A ground-state bootstrap for a spin-½ chain with XYY, YYX, XZ, ZX and X terms

Each site n ∈ ℤ has a spin ½, with Pauli matrices Xₙ, Yₙ, Zₙ, and

H = Σₙ [XₙYₙ₊₁Yₙ₊₂ + YₙYₙ₊₁Xₙ₊₂ + XₙZₙ₊₁ + ZₙXₙ₊₁ − 0.5 Xₙ].

Without a trial state, bound ⟨Xₙ⟩ and the energy per site, e, in every translation-invariant ground state.

Bounds are rounded outwards (lower ones down, upper ones up). Widths and percentages come from the printed bounds.

A ground state is stationary and no local operator A can lower its energy, so ⟨[H, A]⟩ = 0 and ⟨A†[H, A]⟩ ≥ 0. Here

[H, Xₙ] = 2i(Xₙ₋₁Yₙ + YₙXₙ₊₁ − Xₙ₋₂Yₙ₋₁Zₙ − Xₙ₋₁ZₙYₙ₊₁ − Yₙ₋₁ZₙXₙ₊₁ − ZₙYₙ₊₁Xₙ₊₂),
[H, Yₙ] = 2i(−0.5Zₙ − Xₙ₋₁Xₙ + Zₙ₋₁Zₙ − XₙXₙ₊₁ + ZₙZₙ₊₁ + Yₙ₋₂Yₙ₋₁Zₙ + ZₙYₙ₊₁Yₙ₊₂),
[H, Zₙ] = 2i(0.5Yₙ − Zₙ₋₁Yₙ − YₙZₙ₊₁ + Xₙ₋₂Yₙ₋₁Xₙ − Yₙ₋₂Yₙ₋₁Yₙ + Xₙ₋₁XₙYₙ₊₁ + Yₙ₋₁XₙXₙ₊₁ + XₙYₙ₊₁Xₙ₊₂ − YₙYₙ₊₁Yₙ₊₂).

A semidefinite program over locally translation-invariant density matrices on four spins gives only ⟨Xₙ⟩ ≥ −1. Each line adds one equation, or the real part of one inequality, rescaled and with its strings translated to the origin. It was picked for its gain and brevity, from up to 12 violated ones tried at that step. Its value at the previous optimum and the program's new bound follow. Any last steps that gained almost nothing are left out.
- A = Y₁: ⟨Z₁ + 4X₁X₂ − 4Z₁Z₂ − 2Y₁Y₂Z₃ − 2Z₁Y₂Y₃⟩ = 0 (was 4.00), and now ⟨Xₙ⟩ ≥ −0.794.
- A = X₂ + iY₂ − iZ₁Y₂: ⟨15X₁ − 8X₁Z₂ − 14Z₁X₂ − 4Z₁X₃ + 8X₁X₂X₃ − 14X₁Y₂Y₃ − 4Y₁X₂Y₃ − 10Y₁Y₂X₃ + 4Z₁X₂Z₃ + 4Z₁Z₂X₃ + 4Z₁X₂Y₃Y₄⟩ ≥ 0 (was −29.33), and now ⟨Xₙ⟩ ≥ −0.689.
- A = Y₁Z₂: ⟨2Z₁ + 2X₁X₂ + Y₁Y₂ − Z₁Z₂ + 2X₁X₃ − 2Y₁Y₃ − 2X₁X₂Z₃ − 2Y₁Y₂Z₃ + 2Z₁Z₂Z₃ + 2Y₁X₂Y₃X₄ − 2Y₁Y₂Y₃Y₄ + 2Y₁Y₂Z₃Z₄⟩ = 0 (was 2.17), and now ⟨Xₙ⟩ ≥ −0.652.
- A = 2X₁ + iY₁ − iZ₁Y₂: ⟨37X₁ − 9X₁Z₂ − 18Z₁X₂ − 2Z₁X₃ − 2X₁X₂X₃ − 28X₁Y₂Y₃ + 2X₁Z₂Z₃ − 22Y₁Y₂X₃ + 8X₁Y₂Y₄ − 2X₁Y₂Z₃Y₄ + 2X₁Z₂Y₃Y₄⟩ ≥ 0 (was −7.58), and now ⟨Xₙ⟩ ≥ −0.628.

Starting afresh from ⟨Xₙ⟩ ≤ 1:
- A = Y₁: ⟨Z₁ + 4X₁X₂ − 4Z₁Z₂ − 2Y₁Y₂Z₃ − 2Z₁Y₂Y₃⟩ = 0 (was 4.00), and now ⟨Xₙ⟩ ≤ 0.794.
- A = Z₁Y₂: ⟨2Z₁ + 2X₁X₂ + Y₁Y₂ − Z₁Z₂ + 2X₁X₃ − 2Y₁Y₃ − 2Z₁X₂X₃ − 2Z₁Y₂Y₃ + 2Z₁Z₂Z₃ + 2X₁Y₂X₃Y₄ − 2Y₁Y₂Y₃Y₄ + 2Z₁Z₂Y₃Y₄⟩ = 0 (was 1.23), and now ⟨Xₙ⟩ ≤ 0.781.
- A = X₁Y₂: ⟨2X₁ + 3X₁Z₂ + 2Z₁X₃ + 2X₁X₂X₃ − 2X₁Y₂Y₃ − 2X₁Z₂Z₃ + 2X₁Y₂Z₃Y₄ − 2X₁Z₂Y₃Y₄⟩ = 0 (was 0.74), and now ⟨Xₙ⟩ ≤ 0.776.

Starting afresh from e ≤ 1.972:
- A = Y₂ + 2iX₁X₂: ⟨X₁ − 20X₁Z₂ − 8Y₁Y₂ − 20Z₁X₂ − 8X₁X₃ − 18X₁Y₂Y₃ − 18Y₁Y₂X₃ + 8Y₁Z₂Y₃⟩ ≥ 8 (was −43.81), and now e ≤ 0.325.
- A = 2Z₁ − X₂: ⟨2X₁ − 5X₁Z₂ + 4Y₁Y₂ − 5Z₁X₂ + 4X₁X₂Z₃ − 14X₁Y₂Y₃ + 4X₁Z₂X₃ − 14Y₁Y₂X₃ − 4Y₁Z₂Y₃⟩ ≥ 0 (was −10.30), and now e ≤ 0.106.
- A = Y₁ + Y₂ − 2iZ₁Z₂: ⟨5X₁ + 4Z₁ − 14X₁Z₂ − 8Y₁Y₂ − 14Z₁X₂ − 8Z₁Z₃ − 10X₁Y₂Y₃ − 10Y₁Y₂X₃ − 4Y₁Y₂Z₄ − 4Z₁Y₃Y₄⟩ ≥ 8 (was −2.06), and now e ≤ 0.024.

The state may be averaged over complex conjugation and over the Pauli strings that commute with H, which settles many equations. With the remaining ones that fit the window (for single strings A within it), and the inequalities of all A on k adjacent spins, the bounds are as follows. Widths are those of e, relative to the estimate |e| ≈ 1.81917 from the trial state below.

spins | k | equations | ⟨Xₙ⟩ | e | width / |e| | time
3 | 1 | 1 | −0.709 to 0.798 | −2.628 to 0.001 | 145% | 0.06 s
4 | 2 | 5 | −0.569 to 0.766 | −1.968 to −0.609 | 75% | 0.1 s
5 | 3 | 22 | −0.435 to 0.613 | −1.9128 to −1.165 | 41% | 1 s
6 | 3 | 94 | −0.403 to 0.591 | −1.880 to −1.209 | 37% | 26 s

A matrix-product state of bond dimension 32 has ⟨Xₙ⟩ = −0.3460 and proves e ≤ −1.81917. On five spins:

conditions | ⟨Xₙ⟩
equations only | −0.634 to 0.634
equations, k = 1 | −0.540 to 0.634
equations, k = 2 | −0.494 to 0.634
equations, k = 3 | −0.435 to 0.613
e ≤ −1.81917 only | −0.471 to 0.442
equations, k = 3, e ≤ −1.81917 | −0.399 to 0.294

On five spins positivity alone gives e ≥ −1.9154, and commutators raise that to −1.9128, closing about 3% of its gap to −1.81917. Without a trial state, the best bounds are −0.403 ≤ ⟨Xₙ⟩ ≤ 0.591 and −1.880 ≤ e ≤ −1.209. They come from the first table's row for six spins. The programs' certificates are not printed.